Exactly solvable pieces for the spin-1 Heisenberg model on the simplex-decorated square lattice, J = (1/4, −1, 1/3)

Spins 1 sit on the infinite square lattice with every site replaced by a fully connected group of sites, one for each of its bonds. Its 2D cell has four sites (A1 to A4), and A2(0,−1) is A2 shifted by (0,−1) cells. Each cell's eight bonds form three symmetry classes:
class 1, J₁ = 1/4: A1–A3, A1–A4, A2–A3, A2–A4 (making squares)
class 2, J₂ = −1: A1–A2, A3–A4 (making dimers)
class 3, J₃ = 1/3: A1–A2(0,−1), A3–A4(1,0) (making dimers)
H = Σ J Sᵢ·Sⱼ counts each bond once, with ħ = 1. Bound the ground-state energy per site, e.

Decimal bounds are rounded outwards (lower ones down, upper ones up). Gaps and percentages come from the printed numbers.

Let cₖ be the mean of ⟨S·S⟩ over class k. The classes have 1, 1/2 and 1/2 bonds per site, so e = (1/4)c₁ − (1/2)c₂ + (1/6)c₃. An operator inequality on a small piece, averaged over its symmetry copies, constrains c₁, c₂ and c₃ in any state. Minimizing e under such constraints gives a lower bound. A piece's sites are numbered as listed, and a sum of spins shares its letter with its quantum number.

Single bonds allow −2 ≤ c₁, c₂, c₃ ≤ 1, so e ≥ −4/3, with the optimum c = (−2, 1, −2).

Stars.
(a) On the two-arm star {A1, A3, A2(0,−1)}, K = S₂+S₃ and T = S₁+K give S₁·K = (1/2)T(T+1) − (1/2)K(K+1) − 1, with minimum −3 at (K, T) = (2, 1) (next −2 at (1, 0), then −1 at (1, 1) and (2, 2)). Its bonds 1–2 (class 1) and 1–3 (class 3) give c₁ + c₃ ≥ −3, which the last optimum's −4 violates.
(b) On the three-arm star {A1, A3, A4, A2(0,−1)}, K = S₂+S₃+S₄ and T = S₁+K give S₁·K = (1/2)T(T+1) − (1/2)K(K+1) − 1, with minimum −4 at (K, T) = (3, 2) (next −3 at (2, 1), then −2 at (1, 0)). Its bonds 1–2, 1–3 (class 1) and 1–4 (class 3) give 2c₁ + c₃ ≥ −4, which the last optimum's −6 violates.
By c₂ ≤ 1, (a) and (b), e = (1/2)(−c₂) + (1/12)(c₁ + c₃) + (1/12)(2c₁ + c₃) ≥ −1/2 − 1/4 − 1/3 = −13/12, now at c = (−1, 1, −2).

Simplices.
(c) On the tetrahedron {A1, A2, A3, A4}, T = S₁+S₂+S₃+S₄ gives S₁·S₂ + S₁·S₃ + S₁·S₄ + S₂·S₃ + S₂·S₄ + S₃·S₄ = (1/2)T(T+1) − 4, with minimum −4 at T = 0 (next −3 at 1, then −1 at 2). Its bonds 1–3, 1–4, 2–3, 2–4 (class 1) and 1–2, 3–4 (class 2) give 4c₁ + 2c₂ ≥ −4, which the last optimum's −2 satisfies.
They gain nothing, as c = (−1, 1, −2) still satisfies the one inequality kept for these pieces.

Complete multipartite pieces.
(d) On the square {A1, A2, A3, A4} (opposite corners first), K = S₁+S₂, L = S₃+S₄ and T = K+L give K·L = (1/2)T(T+1) − (1/2)L(L+1) − (1/2)K(K+1), with minimum −6 at (K, L, T) = (2, 2, 0) (next −5 at (2, 2, 1)). Its four bonds of class 1 give 4c₁ ≥ −6, which the last optimum's −4 satisfies.
They gain nothing, as c = (−1, 1, −2) still satisfies both inequalities kept for these pieces. The other is 2c₁ + 2c₂ ≥ −6, from equal weights on the square {A1, A3, A2, A4} (opposite corners first).

Pieces with weighted inner bonds gain nothing, as c = (−1, 1, −2) still satisfies all 44 inequalities kept for these pieces, which aren't listed here.

Trial states give upper bounds.
Put A3 and A4 down and A1 and A2 up, reversing with each step along the first or second axis. Then 4 of 4, 0 of 2 and 2 of 2 bonds are antiparallel, so c = (−1, 1, −1) and e ≤ −11/12 < −0.9166.
On each antiparallel bond, with i up and j down, now apply exp(−2iθ SˣᵢSʸⱼ), and write s = sin θ, u = cos θ. These gates commute, and a partner of spin S shortens a site's mean spin by u^(2S). Summing 2S over a site's partners gives m = 6. With g = uᵐ⁻¹, a gated bond's ⟨S·S⟩ is multiplied by gᵢgⱼ + s(gᵢ + gⱼ), and any other's by u^(2S) for each partner that its ends don't share:
  c₁ = −u¹⁰ − 2su⁵
  c₂ = u⁴
  c₃ = −u¹⁰ − 2su⁵
At s = 0.13, c ≈ (−1.16746, 0.96649, −1.16746) and e ≤ −0.9696.
Or isolate the tetrahedron {A1, A2, A3, A4}, repeated in every cell. Rotation-averaged ground states make all other bonds vanish. On {A1, A2, A3, A4}, K = S₁+S₂, L = S₃+S₄ and T = K+L give (1/4)K·L − S₃·S₄ − S₁·S₂ = (1/8)T(T+1) − (5/8)L(L+1) − (5/8)K(K+1) + 4, with minimum −7/2 at (K, L, T) = (2, 2, 0). So e ≤ (−7/2)/4 = −7/8 = −0.875.

Each row keeps the pieces above it, except in the last column. Gaps run from the exact fractions above to the −0.9696 of the gated state, relative to its magnitude.
pieces added | inequalities kept for these pieces (the strongest for each left side) | e ≥ | gap | e ≥ from these and single bonds
single bonds | 6 | −1.3334 | 38% | −1.3334
stars | 8 | −1.0834 | 12% | −1.0834
simplices | 1 | −1.0834 | 12% | −1.2084
complete multipartite pieces | 2 | −1.0834 | 12% | −1.2084
pieces with weighted inner bonds | 44 | −1.0834 | 12% | −1.0834
The last column also rests on:
  4c₁ + c₂ + 2c₃ ≥ −7, from weights 2 (1–2, 1–3, 1–4) and 1 (3–4) on the tailed triangle {A1, A2(0,−1), A3, A4}
  for simplices, e = (5/8)(−c₂) + (1/6)c₃ + (1/16)(4c₁ + 2c₂) ≥ −5/8 − 1/3 − 1/4 = −29/24
  for complete multipartite pieces, e = (1/2)(−c₂) + (1/6)c₃ + (1/16)(4c₁) ≥ −1/2 − 1/3 − 3/8 = −29/24
  for pieces with weighted inner bonds, e = (9/16)(−c₂) + (1/24)c₃ + (1/16)(4c₁ + c₂ + 2c₃) ≥ −9/16 − 1/12 − 7/16 = −13/12
Of the inequalities kept in all rows together, 49 aren't printed above, as no bound in the table needs them.

So −1.0834 ≤ e ≤ −0.9696. The gated state leaves slack 0.0335 in c₂ ≤ 1, 0.6651 in (a) and 0.4976 in (b). Multiplied by 1/2, 1/12 and 1/12, that is 15%, 49% and 36% of the gap of 0.1138. With e ≤ −0.9696, single bonds and the lettered inequalities force −1.500 ≤ c₁ ≤ −0.545; c₂ ≥ 0.772; c₃ ≤ −0.567.

Varying J₃ alone needs no new inequality. The bound is then a broken line:
J₃ | optimal c | e ≥
0 to 1/4 | (−3/2, 1, −1) | −7/8 − (1/2)J₃
1/4 to 2 | (−1, 1, −2) | −3/4 − J₃